Gap of an XYZ ferromagnet at its factorizing field on the square bilayer

Spins ½ sit on the square bilayer (each site has 4 in-plane bonds and 1 interlayer bond). H sums a term h over the bonds: P + Q, where P projects on 3|↑↑⟩ − 4|↓↓⟩ and Q on the singlet. Bound the least nonzero level Δ in the limit of large tori.

All bounds are rounded outwards (lower ones down, upper ones up). The percentage width comes from the printed bounds.

In Pauli matrices, h = 1/2 − (49/100)XX′ − (1/100)YY′ − (7/100)(Z + Z′). The two uniform products of |↑⟩ ± (√3/2)|↓⟩ have zero energy, and overlap by 1/7 per site. This H also governs the second moments of a random circuit of Haar gates on sites of dimension 7.

Upper bounds. Call one ground state's spin 0 and the orthogonal spin 1. Then h gives 01 the energy 49/50 and 11 the energy 1/25, with amplitude −1/50 for 01 ↔ 10 and −2√3/25 for 01 ↔ 11. Waves of a few flips become orthogonal to both ground states on large tori. One flip spread evenly over all sites costs 5 × 24/25 = 24/5. The normalized uniform waves of one flip, two on in-plane bonds and two on interlayer bonds have the matrix [[24/5,−4√6/25,−2√6/25], [−4√6/25,197/25,0], [−2√6/25,0,197/25]], whose lowest level gives Δ ≤ 4.739. Bloch waves of all configurations within 1, 2 moves of one flip (7, 39 per cell, 0.03 s) give 4.739, 4.738, and 98.0% of the best one's weight is on single flips. Allowing up to 4 moves gains nothing in the first 4 digits.

Lower bounds come from H² ≥ γH. In H², products of disjoint bonds are ≥ 0, and adjacent ones obey {h,h′} ≥ −c(h + h′), with c set by the worse parity sector of three spins:
on ↑↑↑, ↓↓↑, ↓↑↓, ↑↓↓: h + h′ = [[36,−24,0,−24], [−24,57,−25,0], [0,−25,50,−25], [−24,0,−25,57]]/50, {h,h′} = [[648,−1032,1200,−1032], [−1032,1600,−1425,1201], [1200,−1425,1250,−1425], [−1032,1201,−1425,1600]]/2500, c = 7/50
Also h² = h. So each bond is left with γ = 1 − 8 × 0.14 ≈ −0.12, which proves nothing.

Knabe's argument squares the star of bonds at each site, which counts each adjacent pair once and each h² twice. The star of 5 has gap ≥ 0.97 (a root of 625x⁴ − 6250x³ + 21679x² − 30270x + 14118). Then each bond is left with γ = 0.97 + 0.97 − 1, and Δ ≥ 0.94.
The squares of bonds have gap (50 − 7√2)/25 ≥ 1.604. Square each instead, correct the count of h², and pay c for the adjacent pairs left over. Then the weakest bonds, the in-plane ones, are left with γ = 3 × 1.604 − 2 − 2 × 0.14, and Δ ≥ 2.532.

A semidefinite program instead splits H² − γH, sharing out its nearby products and each P and Q among clusters so that every cluster's operator is ≥ 0:
clusters added | shapes so far | unknown weights | Δ ≥ | seconds
three connected sites | 3 | 8 | fails (≈ −0.12) | 0.02
a site with its neighbours and all their mutual bonds | 4 | 15 | 0.941 | 0.06
loops of 4 sites | 6 | 26 | 2.88 | 0.09
all connected sets of 4 | 16 | 95 | 2.89 | 0.2
all connected sets of 5 | 51 | 533 | 3.40 | 1
two loops with a common bond, up to 7 sites | 55 | 598 | 4.652 | 2
Without the products of disjoint bonds, the last row would give 0.941.

So 4.652 ≤ Δ ≤ 4.738, a width of 1.8% of the upper bound.